Anticommutation bounds for the Kitaev model in a field on a ring of 13

With Pauli matrices X, Y, Z on 13 sites, H is the sum of
−XᵢXⱼ on i–j = 1–2, 3–4, 5–6, 8–9, 10–11, 12–13
−3YᵢYⱼ on i–j = 4–5, 7–8, 11–12
−ZᵢZⱼ on i–j = 1–13, 2–3, 6–7, 9–10
−2Zᵢ on every site
Bound its lowest eigenvalue E₀.

Bounds, including those on the stars' eigenvalues, are rounded outwards (lower ones down, upper ones up). Percentages come from the printed bounds.

The 26 terms alone give E₀ ≥ −10×1 − 3×3 − 13×2 = −45. If strings P anticommute in pairs, (Σ cP)² = Σ c². Split H into such groups, and add up their minima:
  −X₁X₂ − 2Z₁ ≥ −√5
  −X₃X₄ − 2Z₃ ≥ −√5
  −X₅X₆ − 3Y₄Y₅ − 2Z₅ ≥ −√14
  −X₈X₉ − 3Y₇Y₈ − 2Z₈ ≥ −√14
  −X₁₀X₁₁ − 3Y₁₁Y₁₂ − 2Z₁₁ ≥ −√14
  −X₁₂X₁₃ − 2Z₁₃ ≥ −√5
  the 11 terms left, one by one, ≥ −18
So E₀ ≥ −3×√5 − 3×√14 − 4×1 − 7×2 ≥ −35.934.

Halving some terms between two groups does better:
  −0.5X₁X₂ − 2Z₁ ≥ −√4.25
  −0.5X₁X₂ − 2Z₂ ≥ −√4.25
  −0.5X₃X₄ − 1.5Y₄Y₅ − 2Z₄ ≥ −√6.5
  −0.5X₃X₄ − 2Z₃ ≥ −√4.25
  −0.5X₅X₆ − 1.5Y₄Y₅ − 2Z₅ ≥ −√6.5
  −0.5X₅X₆ − 2Z₆ ≥ −√4.25
  −0.5X₈X₉ − 1.5Y₇Y₈ − 2Z₈ ≥ −√6.5
  −0.5X₈X₉ − 2Z₉ ≥ −√4.25
  −0.5X₁₀X₁₁ − 1.5Y₁₁Y₁₂ − 2Z₁₁ ≥ −√6.5
  −0.5X₁₀X₁₁ − 2Z₁₀ ≥ −√4.25
  −0.5X₁₂X₁₃ − 1.5Y₁₁Y₁₂ − 2Z₁₂ ≥ −√6.5
  −0.5X₁₂X₁₃ − 2Z₁₃ ≥ −√4.25
  −1.5Y₇Y₈ − 2Z₇ ≥ −2.5
  the 4 terms left, one by one, ≥ −4
So E₀ ≥ −7×√4.25 − 5×√6.5 − 2.5 − 4×1 ≥ −33.679.

Or split H into stars, each with the field on a site and half of each of its bonds. Their lowest eigenvalues are at least −2.55 for {1…6,8…13} and −2.916 for {7}, so E₀ ≥ −33.516.

From above, take a stabilizer state with Z₁ = Z₂ = Z₃ = Z₄ = Z₅ = Z₆ = Z₇ = Z₈ = Z₉ = Z₁₀ = Z₁₁ = Z₁₂ = Z₁₃ = +1. Then Z₁Z₁₃ = Z₁·Z₁₃ = +1, Z₂Z₃ = Z₂·Z₃ = +1, Z₆Z₇ = Z₆·Z₇ = +1 and Z₉Z₁₀ = Z₉·Z₁₀ = +1. The other 9 terms average 0, as each anticommutes with one of these (X₁X₂ with Z₁, X₃X₄ with Z₃, X₅X₆ with Z₅, X₈X₉ with Z₈, X₁₀X₁₁ with Z₁₀, X₁₂X₁₃ with Z₁₂, Y₄Y₅ with Z₄, Y₇Y₈ with Z₇, …). So E₀ ≤ −13×2 − 4×1 = −30.

A Lanczos vector on 8192 states certifies E₀ ≤ −33.32917. Relative to that upper bound, the groups are 1.0% off, the stars 0.56% and the stabilizer state 10%. A moment bound minimizes ⟨H⟩ requiring only ⟨O†O⟩ ≥ 0, for O in the span of 1 and:
  the 39 single Paulis (123 moments after symmetry): E₀ ≥ −33.691, 1.1% off
  the 26 terms, knowing only which anticommute (Lovász): E₀ ≥ −33.440, 0.33% off
  the terms, with their true products (308 moments): E₀ ≥ −33.383, 0.16% off
  + all strings on a site or bond (1054 moments, 0.8 s): E₀ ≥ −33.3293, <0.001% off
  + products of touching terms (1268 moments, 1 s): E₀ ≥ −33.3292, <0.001% off

Uncertified means of each type of term:
term | Lovász | last relaxation | a ground state
XX | 0.201 | 0.165 | 0.165
YY | 0.562 | 0.558 | 0.558
ZZ | 0.951 | 0.940 | 0.940
Z | 0.899 | 0.906 | 0.906